The scattering length of the tail 1/r⁶ + 1/r¹² outside a hard core in the s wave, bounded by its Born series

In the continuum in three dimensions, H = −∇² + g v(r) (ħ = 1, mass ½), with v(r) = 1/r⁶ + 1/r¹² outside a hard core at r = 1, where the wavefunction vanishes. At zero energy and ℓ = 0 the radial function R approaches 1 − a/r. How tightly do N Born terms confine a at g = −21 and g = 300, and what changes with ℓ = 1?

Bounds are rounded outwards (lower ones down, upper ones up), as is the limit on the eigenvalues x, but coefficients in formulas go to the nearest. Percentages, except shares of μ, come from the printed numbers.

Expand r R = Σ(−g)ⁿfₙ from the free solution f₀ = r − 1. Later orders are bounded and solve −fₙ₊₁″ = v fₙ with fₙ₊₁(1) = 0. Then a = 1 + m₀g − m₁g² + m₂g³ − …, with mₙ = fₙ₊₁(∞).

v f₀ = 1/r⁵ − 1/r⁶ + 1/r¹¹ − 1/r¹²
f₁ = 7/198 − 1/(12r³) + 1/(20r⁴) − 1/(90r⁹) + 1/(110r¹⁰)
m₀ = 7/198 ≈ 0.03535354
v f₁ = 7/(198r⁶) − 1/(12r⁹) + 1/(20r¹⁰) + 7/(198r¹²) − 17/(180r¹⁵) + 13/(220r¹⁶) − 1/(90r²¹) + 1/(110r²²)
f₂ = 395513/376576200 − 7/(3960r⁴) + 1/(672r⁷) − 1/(1440r⁸) − 7/(21780r¹⁰) + 17/(32760r¹³) − 13/(46200r¹⁴) + 1/(34200r¹⁹) − 1/(46200r²⁰)
m₁ = 395513/376576200 ≈ 0.001050287
m₂ ≈ 0.00003782395, m₃ ≈ 1.403248×10⁻⁶, m₄ ≈ 5.237521×10⁻⁸, m₅ ≈ 1.957484×10⁻⁹, m₆ ≈ 7.318189×10⁻¹¹

These are moments of a positive measure μ on the eigenvalues x of the Birman–Schwinger kernel K = √v (−∇²)⁻¹ √v, and a − 1 = ∫ g dμ/(1 + gx). Here Tr K = 13/220 ≈ 0.059091 and Tr K² = 163/108900 ≈ 0.0014968, which exceeds each x², so 0 < x < 1/25. For g > −25, Jensen's inequality for dμ shows that 1 + (7g/198)/(1 + 0.0297081g) is below a for repulsion and above it for attraction. For x dμ it gives a ≤ 1 + 7g/198 − 0.00105029g²/(1 + 0.0360130g). For (1 − 25x)dμ, whose mean is (m₁ − 25m₂)/(m₀ − 25m₁) ≈ 0.0115088, it gives a ≥ 1 + 0.0127708g/(1 + 0.0115088g) + 0.0225828g/(1 + g/25). With m₀m₂ − m₁² ≈ 2.3411×10⁻⁷, m₀m₃ − m₁m₂ ≈ 9.8838×10⁻⁹ and m₁m₃ − m₂² ≈ 4.3162×10⁻¹¹, the two-point Gauss rule sharpens the first formula to 1 + (7g/198 + 0.000442301g²)/(1 + 0.0422189g + 0.000184367g²). Decimals are shown rounded, while these formulas, the Born sums and the bounds use unrounded ones. The tables use such rules for N moments, fixing nodes at the ends of the range as needed (Radau, Lobatto), and gaps are relative to a − 1 as found by direct integration.

At g = −21 the sector has no bound state, since 21 < 25:
N | Born sum | lower | upper | gap
1 | 0.2576 | −3.65 | 0.26 | 138%
2 | −0.2056 | −2.64 | −0.97 | 59%
3 | −0.5559 | −2.32 | −1.64 | 24%
4 | −0.8288 | −2.10 | −1.811 | 10%
5 | −1.043 | −1.874 | −1.82336 | 1.8%
6 | −1.211 | −1.8277 | −1.824095 | 0.13%
7 | −1.342 | −1.82424 | −1.82411888 | 0.0043%
Direct integration (uncertified) gives −1.82411961, so the four-term sum misses by 35% and the Gauss rule by 0.46%.

At g = 300 the series diverges, its radius being below m₀/m₁ ≈ 33.66:
N | Born sum | lower | upper | gap
1 | 11.61 | 1.81 | 11.61 | 540%
2 | −82.92 | 2.06 | 4.34 | 126%
3 | 938.3 | 2.38 | 3.60 | 67%
4 | −10430 | 2.66 | 3.36 | 39%
5 | 116800 | 2.68 | 2.881 | 11%
6 | −1310000 | 2.801 | 2.871 | 3.9%
7 | 1.469×10⁷ | 2.803 | 2.8178 | 0.82%
Direct integration (uncertified) gives 2.8143, so the upper bound has 78% of the slack at N = 4.

With ℓ = 1, R approaches r − a/r², r²R = Σ(−g)ⁿfₙ, f₀ = r³ − 1 and −fₙ₊₁″ + 2fₙ₊₁′/r = v fₙ with fₙ₊₁(1) = 0:
v f₀ = 1/r³ − 1/r⁶ + 1/r⁹ − 1/r¹²
f₁ = 201/910 − 1/(4r) + 1/(28r⁴) − 1/(70r⁷) + 1/(130r¹⁰)
m₀ = 201/910 ≈ 0.2208791
m₁ ≈ 0.002184400, m₂ ≈ 0.00004797703, m₃ ≈ 1.153386×10⁻⁶
Now Tr K = 79/1820 ≈ 0.043407 and Tr K² = 480281/712331620 ≈ 0.00067424, so 0 < x < 1/38. For g > −38, 1 + 0.153118g/(1 + 0.00262035g) + 0.0677607g/(1 + g/38) ≤ a ≤ 1 + 201g/910 − 0.00218440g²/(1 + 0.0219635g). At g = −21 that is −5.584 ≤ a ≤ −5.426, around the integrated −5.5099, a gap of 2.4% instead of 24%. The Gauss rule 1 + (201g/910 + 0.00350137g²)/(1 + 0.0257415g + 0.0000373634g²) gives a ≤ −5.5020. Numerically, the largest x is 1/40.51 instead of 1/26.75, and its share of μ 34% instead of 76%.